A donor in a parabolic well

The confinement has ω_z = 4. In effective atomic units and without spin, H = ½p² + 8z² − 1/r. Enclose E, the lowest level with L_z = m = 0 and even parity under z → −z, in the 3D continuum.

Bounds, including intermediate ones, are rounded outwards (lower ones down, upper ones up), and each ε up to which W ≥ 0 is proved is rounded down. Gaps and percentages come from the printed numbers.

Expanded, H = H₀ − 1/r with H₀ = ½p² + 8z². Its spectrum in the sector starts at E₀ = 0.5·4 = 2.

Dropping the harmonic terms leaves the Coulomb level n = 1, so E ≥ −1/2. Giving 0.285p² to the attraction puts its level n = 1 at −0.5/0.57. Then H₀ − 0.285p² starts at 2·√0.43 ≥ 1.3114. Together, E ≥ 0.4342. From above, the trial function e^(−λr) with nℓ = 1s has ⟨H⟩ = 0.5λ² − λ + 8/λ², and λ = 2.3 gives E ≤ 1.8573.

To prove E ≥ ε, show that H − ε has no negative eigenvalue. For a share t of the kinetic energy, write H − ε = [t(p² + λ²)/2 − 1/r] + W. The bracket is diagonal in the Sturmians, which are Coulomb functions with the common exponent λ and ⟨1/r⟩ = 1. Its entries are tλn − 1, with n = radial nodes + ℓ + 1, so only the first few are negative. If W ≥ 0, then W ≥ WP(PWP)⁻¹PW for any projector P (Aronszajn), and with P on a few Sturmians that leaves a finite matrix. For one function φ, with w = ⟨s, Wφ⟩ on each Sturmian s, the determinant changes sign, so that one negative eigenvalue is lifted, if ⟨φ, Wφ⟩ + Σw²/(tλn − 1) < 0. Sturmians left out of a table have w = 0.

Take t = 0.24, λ = 3 and ε = 0.66. Then H₀ − 0.12p² starts at 2·√0.76 ≥ 1.7435. That is at least ε + tλ²/2 = 1.74, so W ≥ 0. For the single Sturmian φ with nℓ = 1s,
  Wφ = [2.28/r − 5.16 + 8z²]φ.
The table has each operator's element between s and φ at λ = 1. By scaling, w is their sum with the weights −5.16/3 = −1.72 and 8/3³ ≈ 0.29630, plus 2.28 for s = φ.
s (nℓ) | overlap | z² | w | tλn − 1 | w²/(tλn − 1)
1s | 1 | 1 | 0.8563 | −0.28 | −2.619
2s | −√2/2 | −3√2/2 | 0.5877 | 0.44 | 0.7850
3s | 0 | √3 | 0.5132 | 1.16 | 0.2270
3d | 0 | √6 | 0.7258 | 1.16 | 0.4541
4s | 0 | −1/2 | −0.1482 | 1.88 | 0.01168
4d | 0 | −1 | −0.2963 | 1.88 | 0.04670
The last column and ⟨φ, Wφ⟩ = 0.8563 add up to −0.24 < 0. That lifts the bracket's only negative entry, so E ≥ 0.66.

Now P takes all Sturmians with n ≤ N. The upper bound is Rayleigh–Ritz's in the same shells, with its own λ, and both are checked in interval arithmetic.
N | functions | λ | t | lower | upper | gap/binding | seconds, given λ
1 | 1 | 2.8 | 0.26 | 0.70 | 1.86 | 1.2 | 0.02
2 | 2 | 4 | 0.14 | 0.70 | 1.62 | 0.96 | 0.02
3 | 4 | 3 | 0.2 | 0.86 | 1.20 | 0.35 | 0.02
5 | 9 | 4 | 0.114 | 0.968 | 1.084 | 0.12 | 0.02
7 | 16 | 4 | 0.109 | 1.013 | 1.051 | 0.039 | 0.02
10 | 30 | 4 | 0.107 | 1.0299 | 1.0411 | 0.012 | 0.03
14 | 56 | 4 | 0.106 | 1.0357 | 1.03760 | 0.0020 | 0.04
20 | 110 | 5 | 0.071 | 1.03703 | 1.037160 | 1.4e-4 | 0.05
28 | 210 | 5 | 0.071 | 1.0371321 | 1.03713708 | 5.2e-6 | 0.1
40 | 420 | 6 | 0.05 | 1.037136496 | 1.037136545 | 5.1e-8 | 0.3
The binding energy obeys 0.962863455 ≤ E₀ − E ≤ 0.962863504, and relative gaps use its lower end. The earlier lower bounds fall short of the best upper one by 160% (free atom), 63% (shared kinetic energy) and 39% (one-function projection). For a host like InP (mass 0.08, permittivity 12.5) the energy unit is 13.9 meV, so this level lies about 13.4 meV below E₀.

Keeping only the lowest angular momenta, at N = 20 and the same λ, with t searched afresh:
max ℓ | its weight in ψ at N = 40 (uncertified) | lower | upper
0 | 0.8622 | 0.71 | 1.58
2 | 0.1136 | 0.91 | 1.16
4 | 0.0190 | 0.988 | 1.073
6 | 0.0039 | 1.017 | 1.049
8 | 9.0e-4 | 1.0290 | 1.0409

At N = 20 and λ = 5, a small t leaves more Sturmians with tλn < 1, and a large t makes W ≥ 0 fail sooner:
t | 1/(tλ) | W ≥ 0 is proved up to ε = | lower
0.007 | 28.6 | 1.9054 | none found
0.02 | 10.0 | 1.7298 | 1.0355
0.04 | 5.00 | 1.4595 | 1.03672
0.071 | 2.82 | 1.0401 | 1.03703
0.14 | 1.43 | 0.1047 | 0.104

The best Ritz function's moments (uncertified), with the first trial's in brackets, are ⟨1/r⟩ ≈ 1.58 (2.30), ⟨x² + y²⟩ ≈ 1.05 (0.378) and ⟨z²⟩ ≈ 0.114 (0.189).

Other levels, bounded the same way:
sector | level | lower | upper | level − E ≥ | ≤
m = 0, odd in z | 1 | 5.35878 | 5.35881 | 4.32164 | 4.32168
m = 1, even in z | 1 | 1.7853 | 1.7899 | 0.7481 | 0.7528

The sector's lowest level of H + gz² is concave in g, and its slope is the mean ⟨z²⟩. So the chords between lower bounds at ±g and E ≤ 1.037136545 enclose that mean.
g | lower at g | lower at −g | mean ≥ | ≤
2 | 1.253814758 | 0.793878608 | 0.108 | 0.122
0.2 | 1.059846250 | 1.014165648 | 0.1135 | 0.1149
0.02 | 1.039419069 | 1.034851313 | 0.11412 | 0.11427